Squares of spin sums for a Heisenberg magnet on a graph of seven sites and nine bonds

Site i has spin sᵢ and spin vector Sᵢ (ħ = 1). Enclose the lowest eigenvalue E₀ of
  (a) H = 2S₁·S₂ + 2S₁·S₃ + 3S₂·S₃ + 2S₂·S₄ + 2S₃·S₅ + S₄·S₆ + S₄·S₇ + S₅·S₆ + S₅·S₇, with spin 1 on sites 1, 4 and 5; 7/2 on sites 2, 3, 6 and 7
  (b) H = 2S₁·S₂ + 2S₁·S₃ + 2S₂·S₃ + S₂·S₄ + S₃·S₅ + 2S₄·S₆ + 2S₄·S₇ + 2S₅·S₆ + 2S₅·S₇, with all spins 5/2

Bounds are rounded outwards (lower ones down, upper ones up). Percentages come from the rounded numbers as printed, and those for product states are rounded up.

(a) Each Sᵢ² is a number, so any diagonal may be added to the matrix of couplings. The diagonal (2, 7/2, 7/2, 17/2, 17/2, 1/2, 1) makes it positive semidefinite:
  2H + 2S₁² + (7/2)S₂² + (7/2)S₃² + (17/2)S₄² + (17/2)S₅² + (1/2)S₆² + S₇² = 2(S₁ + S₂ + S₃)² + (1/2)(2S₄ + 2S₅ + S₆)² + (S₄ + S₅ + S₇)² + (1/6)(3S₂ + 2S₃ + 4S₄)² + (1/30)(5S₃ − 8S₄ + 12S₅)² + (1/70)(7S₄ + 2S₅)² + (9/14)S₅².
So E₀ ≥ −[2·2 + (7/2)·(63/4) + (7/2)·(63/4) + (17/2)·2 + (17/2)·2 + (1/2)·(63/4) + 63/4]/2 = −1375/16 = −85.9375. Not every square can vanish:
  (2S₄ + 2S₅ + S₆)² ≥ 15/4. With A = S₄ + S₅ and B = S₆ it equals 2(A + B)² + 2A² − B², which is least when A + B, A and B have the spins 3/2, 2 and 7/2.
  (S₄ + S₅ + S₇)² ≥ 15/4, as its spin is at least 3/2.
  (7S₄ + 2S₅)² ≥ 50. With A = S₄ and B = S₅ it equals 14(A + B)² + 35A² − 10B², which is least when the spins are 0, 1 and 1.
  S₅² ≥ 2, as its spin is at least 1.
This adds [(1/2)·(15/4) + 15/4 + (1/70)·50 + (9/14)·2]/2, and E₀ ≥ −657/8 = −82.125.

For an upper bound, take coherent spins in a plane, with sites 1 to 7 at 0°, 270°, 120°, 30°, 330°, 180°, 180°. Each bond gives its coupling times sᵢsⱼ times a cosine. Leaving out any zeros, ⟨H⟩ = 7·(−1/2) + (147/4)·(−√3/2) + 7·(−1/2) + 7·(−√3/2) + (7/2)·(−√3/2) + (7/2)·(−√3/2) + (7/2)·(−√3/2) + (7/2)·(−√3/2) = −7 − 231√3/8 ≤ −57.0129. For classical vectors of lengths sᵢ the same identity gives H ≥ −985/16, so no product state is more than 8.0% deeper.

To do better, take the state with
  S₆ + S₇ (spin 7) and S₄ + S₅ (spin 2) coupled to spin 5 up, with scalar product −16 and ⟨S₄ᶻ⟩ = ⟨S₅ᶻ⟩ = −5/6, ⟨S₆ᶻ⟩ = ⟨S₇ᶻ⟩ = 10/3
  the singlet S₂·S₃ = −63/4
  S₁ᶻ = 1
In a group of sites at its largest spin p, Sᵢ acts as sᵢ/p times the group's spin, and an inner bond gives sᵢsⱼ. The moments follow from a rule: if spins p and q are coupled to total spin S with Sᶻ = S, the first has the mean z component [S(S+1) + p(p+1) − q(q+1)]/(2S + 2). A bond between separate factors of the state gives ⟨Sᵢᶻ⟩⟨Sⱼᶻ⟩. This gives ⟨H⟩ = 3·(−63/4) − 4 − 4 − 4 − 4 = −253/4 = −63.25.

Hence −82.125 ≤ E₀ ≤ −63.25, a gap of 30% of the trial energy's depth below the spectrum's mean (at 0).

(b) The diagonal (8/3, 7/3, 7/3, 14/3, 5, 4, 4) makes the couplings positive semidefinite:
  2H + (8/3)S₁² + (7/3)S₂² + (7/3)S₃² + (14/3)S₄² + 5S₅² + 4S₆² + 4S₇² = (S₄ + S₅ + 2S₆)² + (S₄ + S₅ + 2S₇)² + (1/3)(S₃ − 2S₄ + 3S₅)² + (1/6)(4S₁ + 3S₂ + 3S₃)² + (1/18)(3S₂ + 3S₃ + 4S₄)² + (1/3)(S₂ + S₄)² + (1/9)S₄².
So E₀ ≥ −[(8/3)·(35/4) + (7/3)·(35/4) + (7/3)·(35/4) + (14/3)·(35/4) + 5·(35/4) + 4·(35/4) + 4·(35/4)]/2 = −875/8 = −109.375. Also
  (S₄ + S₅ + 2S₆)² ≥ 5. With A = S₄ + S₅ and B = S₆ it equals 2(A + B)² − A² + 2B², which is least when the spins are 3/2, 4 and 5/2.
  (S₄ + S₅ + 2S₇)² ≥ 5. With A = S₄ + S₅ and B = S₇ it equals 2(A + B)² − A² + 2B², which is least when the spins are 3/2, 4 and 5/2.
  (4S₁ + 3S₂ + 3S₃)² ≥ 8. With A = S₁ and B = S₂ + S₃ it equals 12(A + B)² + 4A² − 3B², which is least when the spins are 1/2, 5/2 and 3.
  (3S₂ + 3S₃ + 4S₄)² ≥ 8. With A = S₂ + S₃ and B = S₄ it equals 12(A + B)² − 3A² + 4B², which is least when the spins are 1/2, 3 and 5/2.
  S₄² ≥ 35/4, as its spin is at least 5/2.
This adds [5 + 5 + (1/6)·8 + (1/18)·8 + (1/9)·(35/4)]/2, and E₀ ≥ −103.

For an upper bound, take coherent spins in a plane, with sites 1 to 7 at 0°, 150°, 210°, 0°, 0°, 180°, 180°. Then ⟨H⟩ = (25/2)·(−√3/2) + (25/2)·(−√3/2) + (25/2)·(1/2) + (25/4)·(−√3/2) + (25/4)·(−√3/2) + (25/2)·(−1) + (25/2)·(−1) + (25/2)·(−1) + (25/2)·(−1) = −175/4 − 75√3/4 ≤ −76.2259. For classical vectors the same identity gives H ≥ −625/8, so no product state is more than 2.5% deeper.

To do better, take the state with
  S₂ + S₃ + S₆ + S₇ (spin 10) and S₁ + S₄ + S₅ (spin 15/2) coupled to spin 5/2 up, with scalar product −165/2 and ⟨S₁ᶻ⟩ = ⟨S₄ᶻ⟩ = ⟨S₅ᶻ⟩ = −25/14, ⟨S₂ᶻ⟩ = ⟨S₃ᶻ⟩ = ⟨S₆ᶻ⟩ = ⟨S₇ᶻ⟩ = 55/28
This gives ⟨H⟩ = 2·(−55/8) + 2·(−55/8) + 2·(25/4) − 55/8 − 55/8 + 2·(−55/8) + 2·(−55/8) + 2·(−55/8) + 2·(−55/8) = −335/4 = −83.75.

Hence −103 ≤ E₀ ≤ −83.75, a gap of 23% of the trial energy's depth below the spectrum's mean (at 0).